A moment bootstrap for the t–J model on the square lattice with diagonal bonds at n = 2/3

Spin-½ electrons move on an infinite two-dimensional lattice, and the operators c are projected so that no site is doubly occupied. The bond vectors, in the lattice basis, are of two types:
  α (sides): (1,0), (0,1), with t = 1, J = 0.2
  β (diagonals): (1,1), (1,−1), with t = −0.3, J = 0.02
Each site has eight bonds.

  H = Σ_bonds [−t T_ij + J(S_i·S_j − (1/4) n_i n_j)],

with T_ij = Σ_σ (c†_iσ c_jσ + h.c.), n_i = n_i↑ + n_i↓ and S_i the spin at i. There are n = 2/3 electrons per site, and e is the ground-state energy per site. Which families of operators raise the lower bound on e most?

Bounds on e are rounded outwards (lower ones down, upper ones up), and a tiny safety margin can shift even round values. Gaps and percentages come from the rounded bounds.

For any operators O_a, the matrix ⟨O_a† O_b⟩ is positive semidefinite. The expectation values (moments) of a ground state averaged over the symmetries of H obey this. So the least energy of all symmetric moments that do, and that have the given density, is a lower bound, which a sum of squares certifies. Sites are named by position, so 10 is the site at (1,0). The equation of motion
  [c↑(11), H] = 0.3 [c↑(00) + c↑(02) + c↑(20) + c↑(22)] − [c↑(01) + c↑(10) + c↑(12) + c↑(21)] − 0.005 [n(00) + n(02) + n(20) + n(22)] c↑(11) + 0.01([S(00) + S(02) + S(20) + S(22)]·σ c(11))↑ − 0.15 n(11) [c↑(00) + c↑(02) + c↑(20) + c↑(22)] + 0.3(S(11)·σ [c(00) + c(02) + c(20) + c(22)])↑ − 0.05 [n(01) + n(10) + n(12) + n(21)] c↑(11) + 0.1([S(01) + S(10) + S(12) + S(21)]·σ c(11))↑ + 0.5 n(11) [c↑(01) + c↑(10) + c↑(12) + c↑(21)] − (S(11)·σ [c(01) + c(10) + c(12) + c(21)])↑
suggests which O to try, with σ the Pauli matrices.

Positive density matrices on single bonds, kept throughout, give e ≥ −1.8801. At that optimum the amplitudes g = ⟨c†_i↑ c_j↑⟩ around a site have Σg² = 8 × 0.1667² ≈ 0.222, about at Pauli's limit ⟨n↑⟩(1 − ⟨n↑⟩) = 0.333 × 0.667 ≈ 0.222. Operators are taken from windows: those of radius 0 to 3, counted in bonds, around the sites 00 01 02 10 11 12 hold 6, 20, 42 and 72 sites. Taking as O every c_i and c†_i in the largest window gives −1.3104. That optimum has Σg² = 4 × 0.1334² + 4 × 0.0243² ≈ 0.074. The site is empty, spin up or spin down with probabilities 0.333, 0.3335 and 0.3335, and Cauchy–Schwarz limits Σg² to 0.333 × 0.3335 ≈ 0.111. With windows of radius 0, 1, 2 and 3 this bound is −1.4934, −1.3530, −1.3194 and −1.3104.

Upper bounds come from trial states. Uncorrelated sites, filled at random, have energy −11/225. A Fermi sea with one fixed spin direction on each site (a net spin of 0.33 per site) gives e ≤ −0.8512. Separate strips holding 13/16 of the bonds, in matrix-product states of bond dimension 50, give e ≤ −0.7802. A gap is the distance from a lower bound to −0.8512, relative to the energy −11/225 + 0.8512 ≈ 0.8023 gained over the uncorrelated sites.

Each round now tries every remaining family and keeps the best. One-site operators fill the window of radius 1, and the others that of radius 0, which has 11 bonds. Here a pair i, j is a bond; a triple i, j, k is any three connected sites; l is two bonds from i; ñ_i = n_i − 2/3. Adjoints and all spin components are included. The 5-site ρ is the density matrix of the sites 00 01 02 10 11. Each entry is the rise of the rounded lower bound, in percent of the distance 0.4592 from −1.3104 to the upper bound, and 0 stands for anything under 0.05.
family | new moments at first | round 1 | round 2 | round 3
{n_i, S_i, c†_i c_j} | 90 | 42.5 | 0.8 | 1.3
c_i c_j | 25 | 0 | 0.7 | 0.8
ñ_i c_j | 130 | 13.3 | 1.8 | 2.4
S_i c_j | 153 | 62.4 | kept | kept
S_i S_j | 23 | 5.4 | 0 | 0
ñ_i ñ_j | 12 | 0 | 0 | 0.5
c†_i c_j c_k | 1172 | 16.3 | 2.6 | kept
S_i c_l | 120 | 0.5 | 0.1 | 0.3
5-site ρ | 452 | 48.2 | 1.9 | 1.7
Once S_i c_j is in, the gain from c_i c_j grows from 0% to 0.7%. Most of what 5-site ρ offered in round 1 is also supplied by S_i c_j. Most of what {n_i, S_i, c†_i c_j} offered in round 1 is also supplied by S_i c_j.

In the ladder each row adds to those above it. The last columns are some uncertified means at one optimum. Sums and limits use their unrounded values.
added | moments | largest matrix | seconds for this solve alone | lower bound | gap | T_ij on α | S_i·S_j on α | n_i n_j on α | T_ij on β | S_i·S_j on β | Σg² | its Cauchy–Schwarz limit
bonds only | 7 | 2 | <0.1 | −1.8801 | 128% | 0.667 | −0.250 | 0.333 | −0.667 | −0.250 | 0.222 | 0.111
c_i | 48 | 72 | 0.1 | −1.3104 | 57% | 0.534 | −0.300 | 0.400 | −0.097 | −0.464 | 0.074 | 0.111
S_i c_j | 201 | 94 | 0.3 | −1.0239 | 22% | 0.468 | −0.011 | 0.333 | −0.077 | −0.036 | 0.056 | 0.111
c†_i c_j c_k | 1351 | 190 | 11 | −1.0118 | 20% | 0.462 | −0.008 | 0.350 | −0.076 | −0.018 | 0.055 | 0.111
ñ_i c_j | 1474 | 212 | 12 | −1.0007 | 19% | 0.452 | −0.007 | 0.391 | −0.084 | −0.020 | 0.053 | 0.111
all the others at once | 1843 | 220 | 12 | −0.9970 | 18% | 0.448 | −0.003 | 0.393 | −0.093 | −0.006 | 0.052 | 0.111
A spin with eight neighbours has Σ_j S_i·S_j ≥ −2.5. In the row 'c_i', a site holds a spin with probability 0.667, which allows −1.668, yet the sum is −3.054. The later rows respect this to 0.01.

From the bound −1.0007 after round 3, leaving out S_i c_j costs 0.1682; c_i costs 0.0696; c†_i c_j c_k costs 0.0149; ñ_i c_j costs 0.0111.

The gap 0.1458 of the best bound splits among the terms of H by the difference of their uncertified means:
term | coefficient per site | mean in the bound | in the best trial state | part of the gap
T_ij on α bonds | −2 | 0.4480 | 0.3736 | 0.149
S_i·S_j on α bonds | 0.4 | −0.0034 | 0.1024 | 0.042
n_i n_j on α bonds | −0.1 | 0.3926 | 0.4096 | −0.002
T_ij on β bonds | 0.6 | −0.0927 | −0.1735 | −0.048
S_i·S_j on β bonds | 0.04 | −0.0063 | 0.1092 | 0.005
n_i n_j on β bonds | −0.01 | 0.4357 | 0.4369 | −0.00001

Result: −0.9970 ≤ e ≤ −0.8512, a gap of 18%.